Weighted Anderson clusters for the spin-3/2 Heisenberg ladder with unequal diagonals

Each cell n ∈ ℤ has spins aₙ and bₙ of length 3/2 (ħ = 1), and

H = Σₙ [−aₙ·aₙ₊₁ − bₙ·bₙ₊₁ + 0.25 aₙ·bₙ + 0.75 aₙ·bₙ₊₁ + 0.5 bₙ·aₙ₊₁].

Bound the ground-state energy per cell, e, by sharing each coupling among its copies in a finite cluster, equally and then optimally.

Gaps and percentage ranges come from the printed, rounded bounds, and the ranges are rounded outwards (lower ends down, upper ends up).

If the translates of K add up to H, then e is at least K's lowest level. All bounds are verified and rounded outwards. On the consecutive sites a₁, b₁, a₂, b₂ (written a₁…b₂), equal shares give

K = −a₁·a₂ − b₁·b₂ + (1/8) (a₁·b₁ + a₂·b₂) + (3/4) a₁·b₂ + (1/2) b₁·a₂.

For total spin 0, with a₁ + b₁ of length 0, 1, 2 or 3, the matrix is [[−15/16, 65√3/16, 0, 0], [65√3/16, −5/16, 13√15/10, 0], [0, 13√15/10, 15/16, 39√35/80], [0, 0, 39√35/80, 45/16]]. The lowest sectors of K begin at −9.0964 for total spin 0 (4 multiplets), −8.717 for 1 (9), −7.959 for 2 (11) and −6.824 for 3 (10). So e ≥ −9.097.

On a₁…a₃, equal shares give

K = −(1/2) (a₁·a₂ + a₂·a₃) − b₁·b₂ + (1/8) (a₁·b₁ + a₂·b₂) + (3/4) a₁·b₂ + (1/4) (b₁·a₂ + b₂·a₃).

The lowest sectors of K begin at −7.190 for total spin ½ (20 multiplets), −8.7271 for 3/2 (34), −8.211 for 5/2 (36) and −7.459 for 7/2 (30). So e ≥ −8.728.

The lowest multiplet has ⟨a₁·a₂⟩ = 2.205 and ⟨a₂·a₃⟩ = 2.231; ⟨a₁·b₁⟩ = −2.72 and ⟨a₂·b₂⟩ = −2.57; ⟨b₁·a₂⟩ = −2.88 and ⟨b₂·a₃⟩ = −2.57. To first order, moving part of a positive coupling to a copy with a higher mean, or of a negative coupling to a copy with a lower mean, raises the level. Optimizing and rounding gives

K = −0.9 a₁·a₂ − 0.1 a₂·a₃ − b₁·b₂ − 0.1 a₁·b₁ + 0.35 a₂·b₂ + 0.75 a₁·b₂ + 0.5 b₂·a₃.

The lowest sectors of K begin at −7.677 for total spin ½, −8.653002 for 3/2, −8.302 for 5/2 and −7.759 for 7/2. So e ≥ −8.65301. This cluster's −8.652 in the table below uses the shares before rounding.

Matrix-product states of bond dimension χ give e ≤ −8.025 (χ = 2), −8.213 (χ = 4), −8.271 (χ = 8), −8.285 (χ = 16), −8.289 (χ = 32) and −8.290 (χ = 48). For 6 of the 7 clusters tried, picked by their results, the table has the lower bound with equal shares, that level's total spin, and the bound with optimized shares. A gap is the distance to −8.290 as a fraction of |e| ≈ 8.290.

cluster | spins | states | equal shares | total spin | gap | optimized | gap | time
a₁…b₂ | 4 | 256 | −9.097 | 0 | 9.7% | −9.097 | 9.7% | 0.01 s
a₁…a₃ | 5 | 1024 | −8.728 | 3/2 | 5.3% | −8.652 | 4.4% | 0.07 s
a₁…b₃ | 6 | 4096 | −8.688 | 0 | 4.8% | −8.652 | 4.4% | 0.3 s
b₁…a₄ | 6 | 4096 | −8.700 | 0 | 4.9% | −8.652 | 4.4% | 0.3 s
a₁…a₄ | 7 | 16384 | −8.541 | 3/2 | 3.0% | −8.494 | 2.5% | 1 s
b₁…b₄ | 7 | 16384 | −8.541 | 3/2 | 3.0% | −8.494 | 2.5% | 1 s

So −8.494 ≤ e ≤ −8.290. The lower bound comes from the row a₁…a₄, by a separate certificate that is not printed. On a₁…a₃ optimizing gains 0.076. With the rest kept equal, reweighting aₙ·aₙ₊₁ alone recovers 4% of the unrounded gain; aₙ·bₙ alone, 18%; bₙ·aₙ₊₁ alone, 48% (separate gains need not add up).

On b₁…b₄, the rounded shares below, listed from left to right, prove e ≥ −8.495. This cluster's −8.494 in the table above uses the shares before rounding. At the optimum, some state of the lowest level gives all copies of a term one mean. The means are uncertified.

term | copies' means at equal shares | new shares | common mean at the optimum | trial state
aₙ·aₙ₊₁ | 2.20, 2.24 | −0.98, −0.02 | 2.230 | 2.203
bₙ·bₙ₊₁ | 2.24, 2.22, 2.21 | 0.13, 0.11, −1.24 | 2.230 | 2.203
aₙ·bₙ | −2.57, −2.51, −2.73 | 0.28, 0.04, −0.07 | −2.590 | −2.530
aₙ·bₙ₊₁ | −2.80, −2.88 | 0.58, 0.17 | −2.762 | −2.667
bₙ·aₙ₊₁ | −2.63, −2.60, −2.69 | 0.34, 0.07, 0.09 | −2.627 | −2.506

The classical energy is −7.875, so fluctuations deepen it by 5.2 to 7.9%. Linear spin-wave theory gives −8.2720, above [−8.494, −8.290].

With coupling J on bₙ·aₙ₊₁, the cluster a₁…a₃ has these rounded best shares. The upper bounds use χ ≤ 16.

J | equal-share bound | shares of aₙ·aₙ₊₁ | aₙ·bₙ | bₙ·aₙ₊₁ | e ≥ | e ≤
0.25 | −8.057 | −0.25, −0.75 | −0.25, 0.5 | −0.25, 0.5 | −7.979 | −7.674
0.75 | −9.418 | −0.5, −0.5 | −0.25, 0.5 | 0, 0.75 | −9.350 | −8.924
1 | −10.124 | −0.5, −0.5 | −0.25, 0.5 | 0, 1 | −10.058 | −9.585
1.5 | −11.577 | −0.5, −0.5 | −0.25, 0.5 | 0.25, 1.25 | −11.515 | −10.963